Bounds on ground-state correlations in the Hubbard model on the chain at n = 1/2

Spin-½ electrons move on an infinite one-dimensional lattice. The bonds are j–(j+1). Each site has two bonds.

  H = −Σ_bonds t T_ij + Σ_sites U d_i,

with T_ij = Σ_σ (c†_iσ c_jσ + h.c.), n_i = n_i↑ + n_i↓ and d_i = n_i↑ n_i↓. Here t = 1 and U = 5. There are n = 1/2 electrons per site, and e is the ground-state energy per site. What can be proved about ⟨d_0⟩ and ⟨S_0·S_1⟩, with S_i the spin at i, and about other local means, in any ground state averaged over the translations and point symmetries of H?

Bounds and proved ranges are rounded outwards (lower ends down, upper ends up), and a tiny safety margin can shift even round values. Percentages and ratios come from the printed numbers.

Averaging also over spin rotations changes none of the means bounded here. The state's expectation values (moments) have the given density, and obey four more kinds of constraint. Minimizing and maximizing a mean over all symmetric moments that do so is a semidefinite program, whose dual certifies the range.

Positivity: ⟨O†O⟩ ≥ 0 for every O on one bond, and for all linear combinations of the following. Operators are taken from windows: those of radius 0 to 7, counted in bonds, around the site 0 hold 1, 3, 5, 7, 9, 11, 13 and 15 sites. The largest supplies c_i; b_i. That of radius 6 supplies S_i; {n_i, n_i²}; c_i c_i; c†_i c_j; c_i c_j; ñ_i c_j; S_i c_j; c†_i c_j c_j; S_i S_j. Here a pair i, j is a bond; ñ_i = n_i − 1; b_iσ = (2n_i,−σ − 1)c_iσ. Adjoints and all spin components are included. These involve 670 moments and give e ≥ −0.7715.

Energy: a ground state lies below every trial state. Uncorrelated sites, filled at random so as to minimize just the on-site terms, have energy 0. A Hartree–Fock state in a quadrupled cell (local spins up to 0.20, hardly any net spin) gives e ≤ −0.6524. Matrix-product states of bond dimension 16, 40 and 100 give e ≤ −0.7392, −0.7412 and −0.7415. So the moments' energy is held below −0.7415.

Stationarity: ⟨[H, O]⟩ = 0 for every number-conserving O. A search among O of low degree gave 16 independent equations with no new moments, raising the bound to −0.7697. An example follows. We write P_ij = c†_i↑ c†_i↓ c_j↓ c_j↑ + h.c., X_ij = Σ_σ (c†_iσ c_jσ + h.c.) n_i,−σ, Y_ij = Σ_σ (c†_iσ c_jσ + h.c.)(n_i,−σ − n_j,−σ)², S_ij = ½ c†_i σ c_j + h.c. (σ being the Pauli matrices) and R_kij = c†_k↑ c†_k↓ (c_i↓ c_j↑ + c_j↓ c_i↑) + h.c.
O = Σ_σ n_i,−σ c†_iσ c_jσ − h.c., with i = 2, j = 1, gives after merging equivalent terms
  4⟨d_1⟩ − ⟨n_1 n_2⟩ + 4⟨S_1·S_2⟩ + 2⟨P_12⟩ + 2.5⟨Y_12⟩ + ⟨X_02⟩ − 0.5⟨n_2 T_13⟩ + 2⟨S_2·S_13⟩ + ⟨R_213⟩ = 0.
From the best trial state's unrounded means these terms are about 0.0574, −0.1578, −0.3279, 0.0451, 0.5407, 0.0891, −0.0612, −0.3022 and 0.1165, with sum −0.0003. Without stationarity, the moments found at the lowest and highest ⟨d_0⟩ make it −0.40 and 0.42.

Stability: the state is a ground state of H − μN for some chemical potential μ, so ⟨O†[H − μN, O]⟩ ≥ 0. This is imposed for linear combinations of one-site operators from the window of radius 6. Since μ is unknown, they have to conserve N. For Hermitian O it is the sum rule ⟨[O, [H, O]]⟩ ≥ 0:
  O = d_0 gives 2⟨X_01⟩ ≥ 0;
  O = n_0 gives 2⟨T_01⟩ ≥ 0.

The table has the proved ranges as constraints are added, and then as some are weakened again.
constraints | ⟨d_0⟩ | ⟨S_0·S_1⟩ | seconds
single bonds and energy | 0.0000 to 0.0518 | −0.175 to 0.033 | <0.1
positivity and energy | 0.0012 to 0.0269 | −0.109 to −0.032 | 6
+ stationarity | 0.0060 to 0.0195 | −0.105 to −0.034 | 6
+ stability | 0.0060 to 0.0195 | −0.105 to −0.034 | 6
all four, with the mean-field ceiling −0.6524 | 0.0000 to 0.0339 | −0.135 to 0.038 | 5
no energy ceiling | 0.0000 to 0.2501 | −0.207 to 0.126 | 4
no energy ceiling and no stability | 0.0000 to 0.2501 | −0.208 to 0.126 | 4
For ⟨d_0⟩, stationarity narrows the range by 47%. With no ceiling it is 19 times as wide. For ⟨S_0·S_1⟩, stationarity narrows the range by 7.8%. With no ceiling it is 4.7 times as wide.

With all constraints, the proved ranges are these, beside uncertified values.
mean | bonds apart | proved range | best trial state | mean field
⟨d_0⟩ | 0 | 0.0060 to 0.0195 | 0.0144 | 0.0241
⟨T_01⟩ | 1 | 0.771 to 0.839 | 0.813 | 0.773
⟨T_02⟩ | 2 | 0.326 to 0.602 | 0.521 | 0.386
⟨T_03⟩ | 3 | −0.063 to 0.324 | 0.237 | 0.136
⟨T_04⟩ | 4 | −0.281 to 0.165 | −0.004 | 0.000
⟨S_0·S_1⟩ | 1 | −0.105 to −0.034 | −0.082 | −0.048
⟨S_0·S_2⟩ | 2 | −0.150 to 0.039 | −0.070 | −0.051
⟨S_0·S_3⟩ | 3 | −0.172 to 0.160 | −0.013 | −0.002
⟨S_0·S_4⟩ | 4 | −0.172 to 0.171 | 0.012 | 0.038
⟨n_0 n_1⟩ | 1 | 0.116 to 0.187 | 0.158 | 0.128
⟨n_0 n_2⟩ | 2 | 0.161 to 0.288 | 0.230 | 0.226
⟨n_0 n_3⟩ | 3 | 0.158 to 0.335 | 0.242 | 0.247
⟨n_0 n_4⟩ | 4 | 0.154 to 0.339 | 0.247 | 0.250
⟨P_01⟩ | 1 | 0.003 to 0.033 | 0.023 | 0.036
⟨P_02⟩ | 2 | −0.012 to 0.032 | 0.010 | 0.014
⟨P_03⟩ | 3 | −0.026 to 0.031 | 0.001 | 0.002

The sign of the spin correlation is antiferromagnetic for ⟨S_0·S_1⟩, and left open for ⟨S_0·S_2⟩, ⟨S_0·S_3⟩ and ⟨S_0·S_4⟩. The ranges exclude the mean-field value of ⟨d_0⟩ and ⟨P_01⟩. The energy itself is known to 3.8% of the 0.7415 gained over the uncorrelated sites: −0.7697 ≤ e ≤ −0.7415.